Quantum free energy of three oscillators with biquadratic couplings at T = 1/2

With ħ and Boltzmann's constant 1, H = (p_x² + p_y² + p_z²)/2 + V on the whole of space, and V = (1/2)x² + (1/2)y² + z² + (1/8)x²y² + (1/8)y²z² + (1/8)x²z². Bound F = −T ln Z, where Z = tr e^(−H/T).

Bounds are rounded outwards (lower ones down, upper ones up), and the gaps between them come from the printed numbers.

Take a Gaussian state centred at 0 with covariances [5/9, 0, 0; 0, 5/9, 0; 0, 0, 1/3] in position and [5/7, 0, 0; 0, 5/7, 0; 0, 0, 6/7] in momentum. By Wick, ⟨x²y²⟩ = 25/81, ⟨x²z²⟩ = 5/27, ⟨y²z²⟩ = 5/27, ⟨x²⟩ = 5/9, ⟨y²⟩ = 5/9 and ⟨z²⟩ = 1/3, so ⟨H⟩ = 8/7 + 25/648 + 5/216 + 5/216 + 5/18 + 5/18 + 1/3 = 9601/4536. The covariances' product has eigenvalues (n + ½)² = 2/7, 25/63, 25/63, and those Bose occupations give the entropy S = Σ[(n + 1)ln(n + 1) − n ln n] ≈ 0.9577. Any state has ⟨H⟩ − TS ≥ F (Gibbs–Bogoliubov), so F ≤ 1.6378.

Oscillator states |n,m,l⟩ of frequencies 7/6, 7/6 and 3/2 have ⟨H⟩ = (9/98)nm + (1/14)nl + (1/14)ml + (643/588)n + (643/588)m + (125/84)l + 523/294, whose lowest values are 1.779, 2.872, 2.872, 3.267, 3.966, 3.966, 4.058. By Peierls's inequality their Boltzmann factors sum to at most Z, so all those with n, m, l ≤ 9 together give F ≤ 1.6359.

From below, V = (1/2)x² + (1/2)y² + z² + P with P = (1/8)(xy)² + (1/8)(yz)² + (1/8)(xz)² ≥ 0. Dropping P lowers every level, and leaves a harmonic well with floor 0 and ω² = 1, 1, 2. The floor plus Σ T ln(2 sinh(ω/2T)), about 0.4273 + 0.4273 + 0.6766, gives F ≥ 1.5312.

Now keep P, and let Π project on the harmonic well's states of few quanta. The levels of ΠHΠ bound F from above. Replacing P by the smaller PΠ(ΠPΠ)⁻¹ΠP (Bazley–Fox) bounds it from below, and changes only finitely many harmonic levels, so the rest sum exactly. Gaps are relative to the estimated mean energy above V's minimum, Δ ≈ 2.13.
quanta | states | F ≥ | F ≤ | gap/Δ | time
1 | 4 | 1.614 | 1.664 | 2.3% | <0.01 s
2 | 10 | 1.626 | 1.642 | 0.75% | 0.01 s
3 | 20 | 1.6299 | 1.6351 | 0.24% | 0.02 s
4 | 35 | 1.6309 | 1.6324 | 0.070% | 0.03 s
6 | 84 | 1.63127 | 1.63141 | 0.0066% | 0.07 s
8 | 165 | 1.631304 | 1.631316 | 0.00056% | 0.2 s
11 | 364 | 1.6313062 | 1.6313067 | 2.3×10⁻⁵% | 1 s
With 10 states the first levels lie in [1.7753, 1.7764], [2.86, 2.89], [2.86, 2.89], [3.26, 3.29], [3.89, 3.94], [3.97, 4.06], [4.02, 4.13].

These are the bounds on F over a range of temperatures, with each simple method's parameters chosen anew.
T | harmonic: F ≥ | 364 states | Gaussian: F ≤ | Peierls: F ≤
1 | 0.511 | [0.732, 0.734] | 0.755 | 0.753
1/2 | 1.531 | [1.631, 1.632] | 1.638 | 1.636
1/4 | 1.696 | [1.768, 1.769] | 1.773 | 1.772
1/8 | 1.707 | [1.775, 1.776] | 1.778 | 1.777